The magnetization curve of the spin-3/2 XX bond-alternating chain

Each cell n ∈ ℤ has spins aₙ and bₙ of length 3/2 (ħ = 1), and

H = H₀ − h Sᶻ_total, with H₀ = Σₙ [−(aˣₙbˣₙ + aʸₙbʸₙ) + 0.5 (bˣₙaˣₙ₊₁ + bʸₙaʸₙ₊₁)].

Bound M, the ground state's Sᶻ per cell, for h ≥ 0.

Bounds on energies, M and h are rounded outwards (lower ones down, upper ones up). Widths come from the printed bounds.

Let e(h) be the ground-state energy per cell. At h = 1.4, the translates of

K = −(aˣ₂bˣ₂ + aʸ₂bʸ₂) + 0.25 (bˣ₁aˣ₂ + bʸ₁aʸ₂) + 0.25 (bˣ₂aˣ₃ + bʸ₂aʸ₃) − 1.25 aᶻ₂ − 0.15 aᶻ₃ − 0.25 bᶻ₁ − 1.15 bᶻ₂

add up to H. The lowest sectors of K begin at −4.831 for total Sᶻ = 2 (31 states), −4.9142 for 3 (20), −4.891 for 4 (10) and −4.703 for 5 (4). So e(1.4) ≥ −4.915.

Below, L ≤ e comes in the same way from clusters of up to six spins, with optimized weights. These are separate certificates, which are not printed, and L(1.4) = −4.86 improves on the bound from K. A matrix-product state with ⟨H₀⟩ ≤ ε and magnetization m (both rounded safely) gives e ≤ U = ε − hm, rounded up. Reversing all spins shows that M ≥ 0 for h > 0. A ground state at h is a trial state at h′, so (h′ − h)M ≤ U(h) − L(h′), and the best h′ on each side gives the last column. A cluster certificate proves M = 3 for h > 2.251.

h | ε | m | U | L | proved M
0 | −3.6558 | 0 | −3.6558 | −3.708 | within ±0.35
0.2 | −3.6325 | 0.2326 | −3.679 | −3.727 | 0 to 0.58
0.4 | −3.5622 | 0.4668 | −3.7489 | −3.794 | 0.10 to 0.83
0.6 | −3.4437 | 0.7038 | −3.8659 | −3.916 | 0.35 to 1.05
0.8 | −3.2751 | 0.9444 | −4.0306 | −4.078 | 0.59 to 1.27
1 | −3.0548 | 1.1892 | −4.244 | −4.284 | 0.83 to 1.52
1.2 | −2.7803 | 1.4386 | −4.5066 | −4.548 | 1.11 to 1.77
1.4 | −2.4492 | 1.6933 | −4.8198 | −4.86 | 1.35 to 2.00
1.6 | −2.0587 | 1.9535 | −5.1843 | −5.219 | 1.62 to 2.21
1.8 | −1.6036 | 2.2211 | −5.6015 | −5.626 | 1.91 to 2.46
2 | −1.0679 | 2.503 | −6.0739 | −6.092 | 2.23 to 2.72
2.2 | −0.3816 | 2.829 | −6.6054 | −6.617 | 2.56 to 2.98
2.4 | 0 | 3 | −7.2 | −7.2 | 3

The trial magnetization rises at every step of this grid until it saturates.

At h = 1.2, the rows 1 and 1.4 give (−4.284 + 4.5066)/0.2 ≤ M ≤ (−4.5066 + 4.86)/0.2. That interval depends on the cluster (a run of sites in the order a₁, b₁, a₂, …) as follows. The row b₁…a₃ beats the −4.915 of K on the same cluster, because K has simple weights in place of the optimal ones.

best of up to three clusters of each length, by the sum of both L | L(1) | L(1.4) | M(1.2) | width, as a part of saturation | time
a₁b₁a₂ | −4.425 | −4.982 | 0.40 to 2.38 | 66% | 0.04 s
b₁…a₃ | −4.339 | −4.901 | 0.83 to 1.98 | 38% | 0.09 s
a₁…a₃ | −4.302 | −4.872 | 1.02 to 1.83 | 27% | 0.3 s
first table (up to 6 spins) | −4.284 | −4.86 | 1.11 to 1.77 | 22% | 0.8 s

The rounded table can't prove an exactly flat plateau, but it limits how wide one can be. A state of magnetization M has ⟨H₀⟩ ≥ L + hM for every row of the first table. To be a ground state it must lie at or below every trial energy, which is possible only between the fields listed here for chosen values of M.

M | ⟨H₀⟩ ≥ | lowest h | highest h
0 | −3.708 | 0 | (−3.5622 + 3.708)/0.4668 ≤ 0.32
1 | −3.278 | (−3.278 + 3.4437)/(1 − 0.7038) ≥ 0.55 | (−2.7803 + 3.278)/(1.4386 − 1) ≤ 1.14
2 | −2.019 | (−2.019 + 2.4492)/(2 − 1.6933) ≥ 1.40 | (−1.6036 + 2.019)/(2.2211 − 2) ≤ 1.88